Zero-energy scattering off a soft barrier

(a) In three dimensions H = −∇² + V (ħ²/2m = 1), with V = 6 + 6r for r < 1 and V = 0 beyond. The regular zero-energy solution with ℓ = 1 has the radial part r(1 − a/r³) outside. Enclose a.
(b) As in (a), with V = 6 + 6r² in place of 6 + 6r.
(c) As in (a), with V = 6 + 6r⁴ in place of 6 + 6r.

Bounds are rounded outwards (lower ones down, upper ones up). Gaps and percentages come from the rounded numbers as printed.

(a) Write that part as rf. Then f + Kf = 1, where K takes each rⁿ in Vf to ((n + 5)/3 − rⁿ⁺²)/((n + 2)(n + 5)). K is positive for the product (f, g) = (1/3)∫Vfg r⁴dr, and a = (1, (1 + K)⁻¹1). The Born terms are mₖ = (1, Kᵏ1).

m₀ = (1, 1) = 2/5 + 1/3 = 11/15. As K ≥ 0, a ≤ 11/15 < 0.7334.

K1 = 5/3 − 3r²/5 − r³/3, so m₁ = (1, K1) = 2/3 + 5/9 − 6/35 − 7/30 − 2/27 = 281/378. Schwinger's a ≥ 2(1, g) − (g, (1 + K)g) with constant g gives a ≥ m₀²/(m₀ + m₁) = (11/15)²/(2791/1890) = 5082/13955 > 0.3641.

m₂ = (K1, K1) = 10/9 + 25/27 − 4/7 − 7/9 − 338/2025 + 19/125 + 46/495 + 1/54 = 1223021/1559250. The same step on m₀ − a = (1, K(1 + K)⁻¹1) gives a ≤ m₀ − m₁²/(m₁ + m₂) = 11/15 − (281/378)²/(1191073/779625) < 0.3717.

So 0.3641 ≤ a ≤ 0.3717, a gap of 2.1% of a itself. Numerically (uncertified) a ≈ 0.37041. On the same scale the lower bound misses it by 1.7%, and the upper bounds 0.7334 and 0.3717 by 98% and 0.35%. The partial sums of the Born series Σ(−1)ᵏmₖ are 0.733, −0.0101 and 0.774, and it diverges, since its terms have begun to grow.

(b) m₀ = (1, 1) = 2/5 + 2/7 = 24/35. As K ≥ 0, a ≤ 24/35 < 0.6858.

K1 = 3/2 − 3r²/5 − 3r⁴/14, so m₁ = (1, K1) = 3/5 + 9/35 − 19/105 − 3/77 = 736/1155. Schwinger's a ≥ 2(1, g) − (g, (1 + K)g) with constant g gives a ≥ m₀²/(m₀ + m₁) = (24/35)²/(1528/1155) = 2376/6685 > 0.3554.

m₂ = (K1, K1) = 9/10 + 9/70 − 81/175 − 9/1925 + 297/6370 + 3/490 = 3072/5005. The same step on m₀ − a = (1, K(1 + K)⁻¹1) gives a ≤ m₀ − m₁²/(m₁ + m₂) = 24/35 − (736/1155)²/(18784/15015) < 0.3612.

So 0.3554 ≤ a ≤ 0.3612, a gap of 1.6% of a itself. Numerically (uncertified) a ≈ 0.36030. On the same scale the lower bound misses it by 1.4%, and the upper bounds 0.6858 and 0.3612 by 90% and 0.25%. The partial sums of the Born series Σ(−1)ᵏmₖ are 0.686, 0.0485 and 0.662.

(c) m₀ = (1, 1) = 2/5 + 2/9 = 28/45. As K ≥ 0, a ≤ 28/45 < 0.62223.

K1 = 4/3 − 3r²/5 − r⁶/9, so m₁ = (1, K1) = 8/15 − 6/35 + 8/27 − 64/495 − 2/135 = 5344/10395. Schwinger's a ≥ 2(1, g) − (g, (1 + K)g) with constant g gives a ≥ m₀²/(m₀ + m₁) = (28/45)²/(11812/10395) = 15092/44295 > 0.34071.

m₂ = (K1, K1) = 32/45 − 16/35 + 962/2025 − 512/1485 + 74/975 − 16/405 + 118/6885 + 2/1701 = 6482624/14768325. The same step on m₀ − a = (1, K(1 + K)⁻¹1) gives a ≤ m₀ − m₁²/(m₁ + m₂) = 28/45 − (5344/10395)²/(8956768/9398025) < 0.34491.

So 0.34071 ≤ a ≤ 0.34491, a gap of 1.2% of a itself. Numerically (uncertified) a ≈ 0.344362. On the same scale the lower bound misses it by 1.1%, and the upper bounds 0.62223 and 0.34491 by 81% and 0.16%. The partial sums of the Born series Σ(−1)ᵏmₖ are 0.622, 0.108 and 0.547.